Frustrating spins 3/2 on an edge-capped tetrahedron

All 5 sites have spin s = 3/2. H = Σ J Sᵢ·Sⱼ over 8 bonds:
J = 2 on 2–5
J = 1 on 1–2, 1–3, 1–4
J = x on 1–5, 2–3, 2–4, 3–4
As x rises from 0, bound the first point x* at which the ground state's total spin changes.

Bounds are rounded outwards (lower ones down, upper ones up), and the intercepts and slopes of the states' lines are rounded up. Percentages come from the printed bounds.

Write H = A + xB. For x ≤ 0, Lieb–Mattis applies to the sublattices {1,5} and {2,3,4}, of spins 2×3/2 = 3 and 3×3/2 = 9/2, so S = 3/2. Let E be the lowest energy with S = 3/2, and F that of the other 7 sectors. Certified diagonalization (<0.1 s) gives, at x = 0:
S | multiplets | energy ≥ | slope ⟨B⟩ ≤
1/2 | 20 | −13.291 | 3.541
3/2 | 34 | −14.746 | 7.522
5/2 | 36 | −13.398 | 6.569
7/2 | 30 | −10.879 | 6.589
9/2 | 20 | −7.201 | 6.864
The 3 sectors left out have energy ≥ −2.348.

Split B into solvable pieces, with S(…) summing spins:
  0.5 S(2,3,4)² ≥ 0.5×(1/2)×(3/2) = 0.375
  S₁·S₅ ≥ −(3/2)×(3/2 + 1) = −3.75
Subtract the squares' s(s+1) terms, 1.5×3.75 = 5.625. So B ≥ 0.375 − 3.75 − 5.625 = −9. By Weyl, F ≥ −13.398 − 9x while E's state at x = 0 gives E ≤ −14.745 + 7.522x, so x* ≥ 1.347/16.522 ≥ 0.0815.

E and F are concave, so they lie above their chords and below their states' lines ⟨A⟩ + x⟨B⟩. The spin holds while one of E's lines is under F's chords, and has changed once one of F's lines is under E's chords. A coarse scan first finds the spin changed at x = 1, so start there.
x = 1: E ≥ −14.951 with line −9.695 − 5.255x, and F ≥ −15.088 (S = 1/2) with line −8.417 − 6.67x.
  −14.745 + 7.522x minus F's chord is −1.347 at 0 and 7.865 at 1, so x* ≥ 1×1.347/9.212 ≥ 0.14.
  −8.417 − 6.67x minus E's chord is 6.329 at 0 and −0.136 at 1, so x* ≤ 1×6.329/6.465 ≤ 0.98.
x = 0.5: E ≥ −12.872 with line −11.865 − 2.012x, and F ≥ −12.479 (S = 1/2) with line −11.349 − 2.259x.
  −14.745 + 7.522x minus F's chord is −1.347 at 0 and 1.495 at 0.5, so x* ≥ 0.5×1.347/2.842 ≥ 0.23.
  −8.417 − 6.67x minus E's chord is 1.12 at 0.5 and −0.136 at 1, so x* ≤ 0.5 + 0.5×1.12/1.256 ≤ 0.95.
x = 0.4: E ≥ −12.774 with line −12.87 + 0.241x, and F ≥ −12.362 (S = 1/2) with line −12.321 − 0.099x.
  [0, 0.4] is safe: at worst, where two of E's lines meet at 1.875/7.281, −12.807 < −12.732.
  [0.4, 0.5] is safe: at worst, where two of E's lines meet at 1.005/2.253, −12.762 < −12.416.
  −11.865 − 2.012x minus F's chord is −0.392 at 0.5 and 1.211 at 1, so x* ≥ 0.5 + 0.5×0.392/1.603 ≥ 0.62.
x = 0.8: E ≥ −13.958 with line −10.261 − 4.619x, and F ≥ −13.823 (S = 1/2) with line −9.113 − 5.887x.
  [0.5, 0.8] is safe: at worst, where two of E's lines meet at 1.604/2.607, −13.102 < −12.996.
  −10.261 − 4.619x minus F's chord is −0.1332 at 0.8 and 0.208 at 1, so x* ≥ 0.8 + 0.2×0.1332/0.3412 ≥ 0.878.
  −8.417 − 6.67x minus E's chord is 0.205 at 0.8 and −0.136 at 1, so x* ≤ 0.8 + 0.2×0.205/0.341 ≤ 0.921.
x = 0.9: E ≥ −14.4381 with line −9.9538 − 4.9824x, and F ≥ −14.4359 (S = 1/2) with line −8.7246 − 6.3457x.
  [0.8, 0.9] is safe: at worst, at 0.9, −14.437 < −14.436.
  −9.9538 − 4.9824x minus F's chord is −0.00206 at 0.9 and 0.1518 at 1, so x* ≥ 0.9 + 0.1×0.00206/0.15386 ≥ 0.9013.
  −8.7246 − 6.3457x minus E's chord is 0.00237 at 0.9 and −0.1193 at 1, so x* ≤ 0.9 + 0.1×0.00237/0.12167 ≤ 0.9020.

So 0.9013 ≤ x* ≤ 0.9020. The width is 0.078% of the lower end, and Weyl's bound reached 9.0% of that end. To first order in x, S = 1/2 would cross at (−13.291 + 14.746)/(7.522 − 3.541) ≈ 0.365. Classical spins start to cant near 0.260. Further diagonalization finds a ground state with S = 1/2 at x = 0.904, 1, 1.5, 2, 3, 5 and 10.